Weighted clusters for the spin-1/2 XXZ model on the rhombohedral lattice, J = (−1, −0.8), Δ = −1.5

Spins 1/2 sit on the infinite rhombohedral lattice (triangular layers in ABC stacking). Its 3D cell has one site (A), and A(1,−1,0) is A shifted by (1,−1,0) cells. Each cell's six bonds form two symmetry classes:
class 1, J₁ = −1: A–A(1,−1,0), A–A(1,0,1), A–A(0,1,1) (in a layer, making sheets)
class 2, J₂ = −0.8: A–A(1,0,0), A–A(0,1,0), A–A(0,0,1) (between layers, making a connected net)
H = Σ J (SˣᵢSˣⱼ + SʸᵢSʸⱼ + Δ SᶻᵢSᶻⱼ) counts each bond once, with Δ = −1.5 and ħ = 1. Bound the ground-state energy per site, e.

Bounds are rounded outwards (lower ones down, upper ones up). Unless stated otherwise, gaps and percentages come from the printed numbers.

Let t₁, t₂ be the means of ⟨SˣSˣ + SʸSʸ⟩ over each class and z₁, z₂ those of ⟨SᶻSᶻ⟩ over each class. Then e = −3t₁ − 2.4 t₂ + 4.5 z₁ + 3.6 z₂. One bond splits by its total Sᶻ, with levels −0.875, 0.125, 0.375 in class 1; −0.7, 0.1, 0.3 in class 2. Term by term, e ≥ −3 × 0.875 − 3 × 0.7 = −4.7250.

Any state bounds e from above. These repeat a unit along the given cell vectors, perhaps with commuting or disjoint gates on top, so that interval arithmetic can evaluate them on the infinite lattice.
optimized unit | repeated by | e ≤
one unentangled spin | (1,0,0) (0,1,0) (0,0,1) | −1.35 + 10⁻⁶
one spin with 6 commuting gates exp(−iθSᶻSᶻ), one a bond, in local axes | (1,0,0) (0,1,0) (0,0,1) | −1.5249
one 16-site cluster | (3,0,2) (1,−1,−2) (0,2,0) | −1.4449
one 16-site cluster joined by four 4-site gates | (3,0,2) (1,−1,−2) (0,2,0) | −1.4925

For Anderson's cluster bound, spread one cell's total couplings, −3 for t₁, −2.4 for t₂, 4.5 for z₁ and 3.6 for z₂, over the matching terms in a cluster, to make an operator W. Averaged over its symmetry copies, ⟨W⟩ = e in the ground state, so e ≥ λ for its lowest eigenvalue λ. The weights can be tuned, and other terms added with weights that cancel over equivalent places, since neither changes that average. These are six of 50 clusters tried with tuned weights, each the best trade-off of bound and simplicity in its size range, except V, picked as a weaker contrast:
I, a triangle with two of its 22 neighbours: A, A(1,0,0), A(0,0,−1), A(0,1,0), A(1,−1,−1)
II, a class-1 bond with five of its 18 neighbours: A, A(1,−1,0), A(−1,1,0), A(1,0,0), A(0,−1,0), A(1,0,1), A(0,−1,−1)
III, a class-1 bond with seven of its 18 neighbours: A, A(1,−1,0), A(−1,1,0), A(1,0,0), A(0,−1,0), A(1,0,1), A(0,−1,−1), A(0,0,1), A(0,0,−1)
IV, a triangle with nine of its 22 neighbours: A, A(1,0,0), A(0,0,−1), A(0,1,0), A(1,−1,−1), A(1,−1,0), A(0,−1,−1), A(0,−1,0), A(1,0,1), A(−1,0,−1), A(−1,1,0), A(0,1,1)
V, a class-1 triangle with nine of its 22 neighbours: A, A(1,−1,0), A(0,−1,−1), A(1,0,0), A(0,0,−1), A(1,−1,−1), A(1,0,1), A(−1,0,−1), A(1,−2,−1), A(0,1,0), A(2,−1,0), A(0,−1,−2)
VI, a triangle with eleven of its 22 neighbours: A, A(1,0,0), A(0,0,−1), A(0,1,0), A(1,−1,−1), A(1,−1,0), A(0,−1,−1), A(0,−1,0), A(1,0,1), A(−1,0,−1), A(−1,1,0), A(0,1,1), A(−1,0,0), A(0,0,1)

The table has certified lower bounds on e, with the number of free weights in brackets. The gap is from a row's best bound to the best trial state's energy, relative to that energy's magnitude, 1.5249.
cluster | sites | bonds by class | equal weights | tuned weights | added pair terms | added four-site terms | gap | seconds
I | 5 | 5+3 | −2.1807 | −2.0810 (6) | none free | −2.0750 (10) | 36% | 0.1
II | 7 | 6+6 | −2.0319 | −1.9044 (10) | −1.9017 (12) | −1.8973 (46) | 24% | 0.4
III | 9 | 8+10 | −2.0169 | −1.7728 (16) | −1.7664 (26) | not run | 16% | 1
IV | 12 | 17+14 | −1.8603 | −1.6843 (32) | −1.6662 (58) | not run | 9.3% | 16
V | 12 | 18+12 | −1.8316 | −1.7754 (4) | −1.7376 (6) | −1.7324 (41) | 14% | 3
VI | 14 | 20+20 | −1.8190 | −1.6302 (42) | −1.6235 (82) | not run | 6.5% | 58
On VI, tuned weights close 64% of the gap from −1.8190 and added pair terms 2.3%.

Number the sites of V from 1 to 12. Each row's terms share its weight evenly.
for | terms | equal weight | mean in a ground state of that W | tuned weight
t₁ | 1–2, 1–3, 2–3, 4–5, 4–6, 5–6 | −1 | 0.232 | −3
t₁ | 1–7, 1–8, 2–7, 2–9, 3–8, 3–9, 4–10, 4–11, 5–10, 5–12, 6–11, 6–12 | −2 | 0.277 | 0
t₂ | 1–4, 1–5, 2–4, 2–6, 3–5, 3–6 | −1.2 | 0.251 | −0.8
t₂ | 1–10, 2–11, 3–12, 4–7, 5–8, 6–9 | −1.2 | 0.310 | −1.6
z₁ | 1–2, 1–3, 2–3, 4–5, 4–6, 5–6 | 1.5 | −0.028 | 0.5
z₁ | 1–7, 1–8, 2–7, 2–9, 3–8, 3–9, 4–10, 4–11, 5–10, 5–12, 6–11, 6–12 | 3 | −0.051 | 4
z₂ | 1–4, 1–5, 2–4, 2–6, 3–5, 3–6 | 1.8 | −0.021 | 2.8
z₂ | 1–10, 2–11, 3–12, 4–7, 5–8, 6–9 | 1.8 | −0.077 | 0.8
Equal weights let z₂ be −0.077 on 1–10 but −0.021 on the equivalent 1–4. Tuning gives these two terms the weights 0.13 and 0.47, and both means become −0.037 in a mixture of the tuned W's lowest states. For total Sᶻ = 0, 1, 2, 3, 4, W's lowest levels are −1.7762, −1.7636, −1.7088, −1.4365, −0.7560, and no other sector goes below the least of them. With these rounded weights, interval Cholesky factorization proves W ≥ −1.7762, so e ≥ −1.7762. The table's −1.7754 comes from a separate certificate, with the weights tuned to seven decimals.

That optimum still tells apart operators that the lattice makes equivalent. Added terms equalize the sets (a) and (b) in turn.
set | added terms | mean just before its turn | weight
(a) | Sᶻ₁Sᶻ₆, Sᶻ₃Sᶻ₄, Sᶻ₂Sᶻ₅ | 0.003 | 1.26
(a) | Sᶻ₇Sᶻ₁₁, Sᶻ₈Sᶻ₁₀, Sᶻ₈Sᶻ₁₂, Sᶻ₉Sᶻ₁₁, Sᶻ₇Sᶻ₁₀, Sᶻ₉Sᶻ₁₂ | −0.031 | −1.26
(b) | SˣSˣ + SʸSʸ on 1–6, 2–5, 3–4 | 0.226 | −0.86
(b) | SˣSˣ + SʸSʸ on 7–10, 7–11, 8–10, 8–12, 9–11, 9–12 | 0.238 | 0.86
The eight earlier weights are now −0.25, −2.75, 1.57, −3.97, 4.25, 0.25, 6.09, −2.49. With this rounding, W ≥ −1.7376, so e ≥ −1.7376, a gain of 0.0386. With unrounded weights, the two steps bring 84% and 16% of the gain.

The best lower bound is the table's entry for VI with added pair terms, whose certificate isn't printed. So −1.6235 ≤ e ≤ −1.5249, which is 0.1749 to 0.2735 below the unentangled state's −1.35. Diagonalizing 15 sites with periods (2,1,1) (2,−2,1) (1,−2,−2) gives an uncertified −1.6044.
uncertified mean | optimum of cluster VI | best trial state | difference × coefficient in e
t₁ | 0.2705 | 0.2550 | 0.0465
t₂ | 0.2622 | 0.2478 | 0.0346
z₁ | −0.0254 | −0.0229 | 0.0113
z₂ | −0.0190 | −0.0172 | 0.0065
The last column adds up to 0.0989, which differs from cluster VI's gap of 0.0986 owing to rounding.

Retuning cluster IV, without added terms, at other values of Δ gives these bounds, beside its uncertified means:
Δ | e ≥ | t₁ | t₂ | z₁ | z₂
−3 | −1.9472 | 0.23 | 0.24 | −0.04 | −0.04
−2.5 | −1.8427 | 0.25 | 0.26 | −0.03 | −0.04
−2 | −1.7581 | 0.27 | 0.28 | −0.02 | −0.03
−1 | −1.6129 | 0.27 | 0.28 | −0.02 | −0.03
−0.5 | −1.5439 | 0.27 | 0.28 | −0.02 | −0.03
0.5 | −1.4125 | 0.27 | 0.27 | −0.02 | −0.02
Used as a trial state at another Δ, the original ground state has energy e + (−3z₁ − 2.4 z₂)(Δ + 1.5), which can't be below that row's bound. Since e ≤ −1.5249, Δ = 0.5 gives 3z₁ + 2.4 z₂ ≤ (−1.4125 + 1.5249)/(−2) ≤ −0.056 and Δ = −3 gives 3z₁ + 2.4 z₂ ≥ (−1.9472 + 1.5249)/1.5 ≥ −0.282.